Delsarte–Yudin bounds for 72 particles on the sphere S¹¹ with the logarithmic repulsion −ln r

N = 72 classical particles lie on the unit sphere in ℝ¹², and r is the chord between two. The energy E sums −ln r over all 2556 pairs, and E₀ is its minimum.

Bounds are rounded outwards (lower ones down, upper ones up). Gaps come from the printed bounds, and shares of the gap are rounded so that they add up.

With t = x·y = 1 − r²/2, a pair has f(t) = −½ ln(2 − 2t). The zonal polynomials of S¹¹ are P₁ = t, P₂ = (12t² − 1)/11, P₃ = (14t³ − 3t)/11, P₄ = (224t⁴ − 84t² + 3)/143, … By the addition theorem, each structure factor S_k = 1 + (1/36) Σ_pairs P_k(t) is a sum of squares. For h = Σ c_k P_k,
E = 2592 c₀ − 36 h(1) + Σ_pairs (f − h) + 36 Σ_(k≥1) c_k S_k,
so E₀ ≥ 2592 c₀ − 36 h(1) if h ≤ f and c₁, c₂, … ≥ 0.

Where should h touch f? The uniform moments are ⟨t^j⟩ = 0, 1/12, 0, 1/56, … If S₁ to S_m vanished, a particle's 71 partners would have Σ t^j = 72⟨t^j⟩ − 1 = −1, 5, −1, 2/7, … up to j = m. Rule m, the Gauss or Radau quadrature for these sums, puts w partners at each root t of a polynomial. As f's derivatives are nonnegative, its Hermite interpolant there is an h ≤ f. Each has c_k ≥ 0, and proves E₀ ≥ 36 Σ w f. The last column is the rule's own 1 + Σ w P_(m+1)(t), which no real configuration can make negative. All entries are calculated from the unrounded t and w.
m | polynomial | t (w) | f(t) | lower bound | S_(m+1)
1 | 71t + 1 | −0.014 (71) | −0.3536 | −903.8 | −5.4
2 | (t + 1)(35t − 2) | −1 (4.78), 2/35 (66.22) | −0.6931, −0.3172 | −875.4 | −4.8
3 | 59t² + 11t − 4 | −0.370 (25.34), 0.183 (45.66) | −0.5039, −0.2453 | −862.921 | 0.38
At m = 4 the rule needs w = −0.47 at t = −1. Rule 3 has S₅ = 1.7, S₆ = 1.3, S₇ = 0.66, S₈ = 0.90, S₉ = 1.1, and nothing negative up to k = 16, so by duality those degrees add nothing.

For an explicit h of degree 3, round the nodes to −0.4, −0.4, 0.2, 0.2 (doubled where h is tangent). Calculated unrounded and shown to 6 decimals, f's divided differences are
order 0: −0.51481, −0.51481, −0.235002, −0.235002
order 1: 0.357143, 0.466346, 0.625
order 2: 0.182006, 0.264423
order 3: 0.137361
h = −0.51481 + 0.357143(t + 0.4) + 0.182006(t + 0.4)² + 0.137361(t + 0.4)²(t − 0.2)
= −0.347227 + 0.502748t + 0.264423t² + 0.137361t³
= −0.325192 + 0.532182 P₁ + 0.242387 P₂ + 0.107926 P₃.
Here f − h = (t + 0.4)²(t − 0.2)² f⁽⁴⁾(ξ)/24 ≥ 0, h(1) = 0.5573 and E₀ ≥ −862.97.

The best of 933 numerical descents has, numerically, 72 inequivalent sites, with t from −0.549 to 0.325. Its verified energy gives −862.921 ≤ E₀ ≤ −862.463. Random positions average −825.12, so the correlation energy (the amount that the upper bound saves) is 37.34. Relative to the correlation energy, the gap is 111% at degree 1, 35% at 2 and 1.2% at 3.

Of the remaining gap of 0.458, Σ (f − h) supplies 95.8% (all shares are uncertified, and from unrounded values). Here the trial's pairs are assigned to the relaxed optimum's nearest shell in t:
r | partners, relaxed | partners, trial | share of gap
1.278 | 45.7 | 45.81 | 57.4%
1.655 | 25.3 | 25.19 | 38.4%
The S_k supply 4.2%. Forbidding P_k at degree 3 adds the last column to the relative gap. A 0 means zero within the solvers' tolerance.
k | c_k | relaxed S_k | trial S_k | share of gap | loss
1 | 0.532 | 0 | 0 | 0% | 1400%
2 | 0.240 | 0 | 0.00019 | 0.4% | 109%
3 | 0.108 | 0 | 0.0045 | 3.8% | 33%

No slack term can exceed the gap, so a ground state has every r ≥ 0.4 (by interval bounds on the last f − h; the trial's least is 1.162) and S₁ ≤ 0.458/(36c₁) ≤ 0.024, or |Σx| ≤ 1.4.